Ising network of six spins with a mode that reaches two spins

With Pauli matrices X, Y, Z, and no cut-off on the quanta, whose energy is the unit,
H = h + a†a + gV(a + a†), g = 0.8,
h = X₁ + X₂ + X₃ + X₄ + X₅ + X₆ − 0.5(Z₁Z₂ + Z₂Z₃ + Z₂Z₄ + Z₂Z₅ + Z₂Z₆ + Z₃Z₄ + Z₄Z₅ + Z₄Z₆),
V = Z₃ + Z₆.
Enclose the lowest energy E.

Bounds are rounded outwards (lower ones down, upper ones up). Gaps come from the printed numbers.

h has the lowest level −6.732. With |A|² = A†A, dropping |a + gV|² leaves h − 0.64V² ≥ −8.723, where
V² = 2 + 2Z₃Z₆.
The bound ignores the commutators
C = [h, V] = −2i(Y₃ + Y₆),
D = [V, C] = −4(X₃ + X₆),
C†C = 8 + 8Y₃Y₆.

Eigenstates have ⟨[H, Va]⟩ = ⟨(C − V)a − gV²⟩ = 0. Adding cg times this and its adjoint turns the square into |a + g(1 − c)V − gcC|², and leaves h − g²[(1 + c²)V² − c(1 − c)D + c²C†C]. Its lowest level, a lower bound on E for any c, is at least −8.603 at c = 0.05, −8.541 at 0.1, −8.534 at 0.15, −8.584 at 0.2 and −8.764 at 0.25 (near the best of eleven values tried, 10 ms in all). For c = 0.15 the operator is
h − 0.6544V² + 0.0816D − 0.0144C†C = −1.424 + X₁ + X₂ + X₄ + X₅ + 0.6736(X₃ + X₆) − 0.5(Z₁Z₂ + Z₂Z₃ + Z₂Z₄ + Z₂Z₅ + Z₂Z₆ + Z₃Z₄ + Z₄Z₅ + Z₄Z₆) − 0.1152Y₃Y₆ − 1.3088Z₃Z₆.

The adiabatic bound works with the coordinate q = (a + a†)/2 instead. The zero-point energy of an oscillator of frequency κ gives a†a ≥ (1 − κ²)q² − (1 − κ)/2, and what is left can be minimized at each q. The lowest level of h + 1.6qV is concave in q, so it lies above its chords, and its slope is at most 3.2 in size. At q = 0, ±0.25, …, ±2 it is at least −6.732, −7.101, −7.726, −8.419, −9.145, −9.891, −10.65, −11.417, −12.191. With κ = 0.1 the worst piece is −6.048 − 3.068q + 0.99q² − 0.45, at q ≈ 1.549, so E ≥ −8.875. A finer and wider grid gives −8.874 at κ = 0.1, and a coherent state at q = 1.5 gives E ≤ −8.399.

Ritz gives −7.415 with 1 quantum, −7.831 with 2, −8.255 with 4 and −8.4168 with 8. From below, E ≥ x if every 64×64 pivot Fₙ = h + n − x − (n + 1)g²VFₙ₊₁⁻¹V is positive, where a completed square shows Fₙ ≥ n/2 for large n. With that and Ritz at 26 quanta, E is in [−8.4206180, −8.4206179] (0.1 s). Relative to the shift from h's level (≈ 1.69) the gaps are 18% (square), 6.7% (commutator) and 27% (adiabatic).

uncertified means | h | V² | D | C†C
lowest level at c = 0 | −6.50 | 3.48 | 4.63 | 5.67
at c = 0.15 | −6.27 | 3.73 | 3.27 | 6.14
Ritz state, with ⟨a†a⟩ ≈ 2.3 | −6.09 | 3.79 | 2.52 | 7.98

As g varies, with the lower bounds on the left:
g | square | commutator (c) | adiabatic (κ) | E | coherent state
0.2 | −6.837 | −6.811 (0.2) | −6.865 (0.8) | [−6.788, −6.787] | −6.731
0.4 | −7.172 | −7.076 (0.2) | −7.228 (0.4) | [−6.993, −6.992] | −6.856
0.6 | −7.784 | −7.619 (0.15) | −7.873 (0.2) | [−7.488, −7.487] | −7.423
0.8 | −8.723 | −8.534 (0.15) | −8.874 (0.1) | [−8.421, −8.420] | −8.399
1.2 | −11.665 | −11.530 (0.05) | −11.947 (0.05) | [−11.463, −11.462] | −11.456
1.6 | −16.008 | −15.908 (0.05) | −16.377 (0) | [−15.879, −15.878] | −15.872